Exactly solvable pieces for the mixed-spin (1, 3/2) Heisenberg model on a modulated simple cubic lattice, J = (3/4, 3/4, 2/3, 1)

Spins 1 (A and C sites) and 3/2 (B sites) sit on an infinite simple cubic lattice with a periodic pattern of couplings. Its 3D cell has eight sites (A1, A2, B1 to B4, C1, C2), and B2(−1,0,−1) is B2 shifted by (−1,0,−1) cells. Each cell's 24 bonds form four symmetry classes:
class 1, J₁ = 3/4: A1–B1, A1–B2(−1,0,−1), A2–B3(1,−1,1), A2–B4 (making three-site paths)
class 2, J₂ = 3/4: A1–B3, A1–B3(0,−1,0), A1–B4, A1–B4(0,0,−1), A2–B1, A2–B1(0,0,1), A2–B2, A2–B2(0,−1,0) (making sheets)
class 3, J₃ = 2/3: B1–C1, B1–C1(0,−1,0), B2–C1, B2–C1(0,0,1), B3–C2, B3–C2(0,0,−1), B4–C2, B4–C2(0,−1,0) (making sheets)
class 4, J₄ = 1: B1–C2(1,−1,0), B2–C2, B3–C1, B4–C1(−1,0,0) (making three-site paths)
H = Σ J Sᵢ·Sⱼ counts each bond once, with ħ = 1. Bound the ground-state energy per site, e.

Decimal bounds are rounded outwards (lower ones down, upper ones up). Gaps and percentages come from the printed numbers.

Let cₖ be the mean of ⟨S·S⟩ over class k. The classes have 1/2, 1, 1 and 1/2 bonds per site, so e = (3/8)c₁ + (3/4)c₂ + (2/3)c₃ + (1/2)c₄. An operator inequality on a small piece, averaged over its symmetry copies, constrains c₁, c₂, c₃ and c₄ in any state. Minimizing e under such constraints gives a lower bound. A piece's sites are numbered as listed, and a sum of spins shares its letter with its quantum number.

Single bonds allow −5/2 ≤ c₁, c₂, c₃, c₄ ≤ 3/2 for spins 1 and 3/2, so e ≥ −275/48, with the optimum c = (−5/2, −5/2, −5/2, −5/2).

Stars.
(a) On the four-arm star {C1, B1, B2, B3, B4(1,0,0)}, K = S₂+S₃+S₄+S₅ and T = S₁+K give S₁·K = (1/2)T(T+1) − (1/2)K(K+1) − 1, with minimum −7 at (K, T) = (6, 5) (next −6 at (5, 4), then −5 at (4, 3)). Its bonds 1–2, 1–3 (class 3) and 1–4, 1–5 (class 4) give 2c₃ + 2c₄ ≥ −7, which the last optimum's −10 violates.
(b) On the six-arm star {A1, B1, B3, B4, B3(0,−1,0), B4(0,0,−1), B2(−1,0,−1)}, K = S₂+…+S₇ and T = S₁+K give S₁·K = (1/2)T(T+1) − (1/2)K(K+1) − 1, with minimum −10 at (K, T) = (9, 8) (next −9 at (8, 7), then −8 at (7, 6)). Its bonds 1–2, 1–7 (class 1) and 1–3, 1–4, 1–5, 1–6 (class 2) give 2c₁ + 4c₂ ≥ −10, which the last optimum's −15 violates.
(c) The six-arm star {C1, B1, B2, B3, B1(0,1,0), B2(0,0,−1), B4(1,0,0)} has the levels of (b). Its bonds 1–2, 1–3, 1–5, 1–6 (class 3) and 1–4, 1–7 (class 4) give 4c₃ + 2c₄ ≥ −10, which the last optimum's −15 violates.
By (a), (b) and (c), e = (1/6)(2c₃ + 2c₄) + (3/16)(2c₁ + 4c₂) + (1/12)(4c₃ + 2c₄) ≥ −7/6 − 15/8 − 5/6 = −31/8, now at c = (−3/2, −7/4, −3/2, −2).

Complete multipartite pieces.
(d) On the square {A1, C1, B1, B3} (opposite corners first), K = S₁+S₂, L = S₃+S₄ and T = K+L give K·L = (1/2)T(T+1) − (1/2)L(L+1) − (1/2)K(K+1), with minimum −8 at (K, L, T) = (2, 3, 1) (next −6 at (2, 2, 0) and (2, 3, 2)). Its bonds 1–3 (class 1), 1–4 (class 2), 2–3 (class 3) and 2–4 (class 4) give c₁ + c₂ + c₃ + c₄ ≥ −8, which the last optimum's −27/4 satisfies.
They gain nothing, as c = (−3/2, −7/4, −3/2, −2) still satisfies all 4 inequalities kept for these pieces. The others aren't listed here.

Trial states give upper bounds.
Put B1, B2, B3 and B4 down and A1, A2, C1 and C2 up in every cell. Then 4 of 4, 8 of 8, 8 of 8 and 4 of 4 bonds are antiparallel, so c = (−3/2, −3/2, −3/2, −3/2) and e ≤ −55/16 = −3.4375.
On each antiparallel bond, with i up and j down, now apply exp(−2iθ SˣᵢSʸⱼ), and write s = sin θ, u = cos θ. These gates commute, and a partner of spin S shortens a site's mean spin by u^(2S). Summing 2S over a site's partners gives m = 18 (A1, A2, C1, C2) and 12 (B1, B2, B3, B4). With g = uᵐ⁻¹, a gated bond's ⟨S·S⟩ is multiplied by gᵢgⱼ + s(gᵢ + gⱼ):
  c₁ = −(3/2)u²⁸ − (3/2)su¹¹ − (3/2)su¹⁷
  c₂ = −(3/2)u²⁸ − (3/2)su¹¹ − (3/2)su¹⁷
  c₃ = −(3/2)u²⁸ − (3/2)su¹¹ − (3/2)su¹⁷
  c₄ = −(3/2)u²⁸ − (3/2)su¹¹ − (3/2)su¹⁷
At s = 0.07, c ≈ (−1.6032, −1.6032, −1.6032, −1.6032) and e ≤ −3.6740.

Each row keeps the pieces above it, except in the last column. Gaps run from the exact fractions above to the −3.6740 of the gated state, relative to its magnitude.
pieces added | inequalities kept for these pieces (the strongest for each left side) | e ≥ | gap | e ≥ from these and single bonds
single bonds | 8 | −5.7292 | 56% | −5.7292
stars | 34 | −3.8750 | 5.5% | −3.8750
complete multipartite pieces | 4 | −3.8750 | 5.5% | −4.6875
The last column also rests on:
  2c₂ + 2c₃ ≥ −8, from equal weights on the square {A1, C2, B3, B4} (opposite corners first)
  for complete multipartite pieces, e = (1/12)c₂ + (1/8)c₄ + (3/8)(c₁ + c₂ + c₃ + c₄) + (7/48)(2c₂ + 2c₃) ≥ −5/24 − 5/16 − 3 − 7/6 = −75/16
Of the inequalities kept in all rows together, 33 aren't printed above, as no bound in the table needs them.

So −3.8750 ≤ e ≤ −3.6740. The gated state leaves slack 0.5872 in (a), 0.3808 in (b) and 0.3808 in (c). Multiplied by 1/6, 3/16 and 1/12, that is 48.7%, 35.5% and 15.8% of the gap of 0.2010. With e ≤ −3.6740, single bonds and the lettered inequalities force c₁ ≤ 0.536; c₂ ≤ −0.982; −2.103 ≤ c₃ ≤ −0.823; c₄ ≤ −0.794.

Varying J₂ alone also uses:
  2c₁ ≥ −4, from equal weights on the two-arm star {A1, B1, B2(−1,0,−1)}
  4c₂ ≥ −7, from equal weights on the four-arm star {A1, B3, B4, B3(0,−1,0), B4(0,0,−1)}
The bound is then a broken line:
J₂ | optimal c | e ≥
0 to 3/4 | (−2, −3/2, −3/2, −2) | −11/4 − (3/2)J₂
3/4 to 2 | (−3/2, −7/4, −3/2, −2) | −41/16 − (7/4)J₂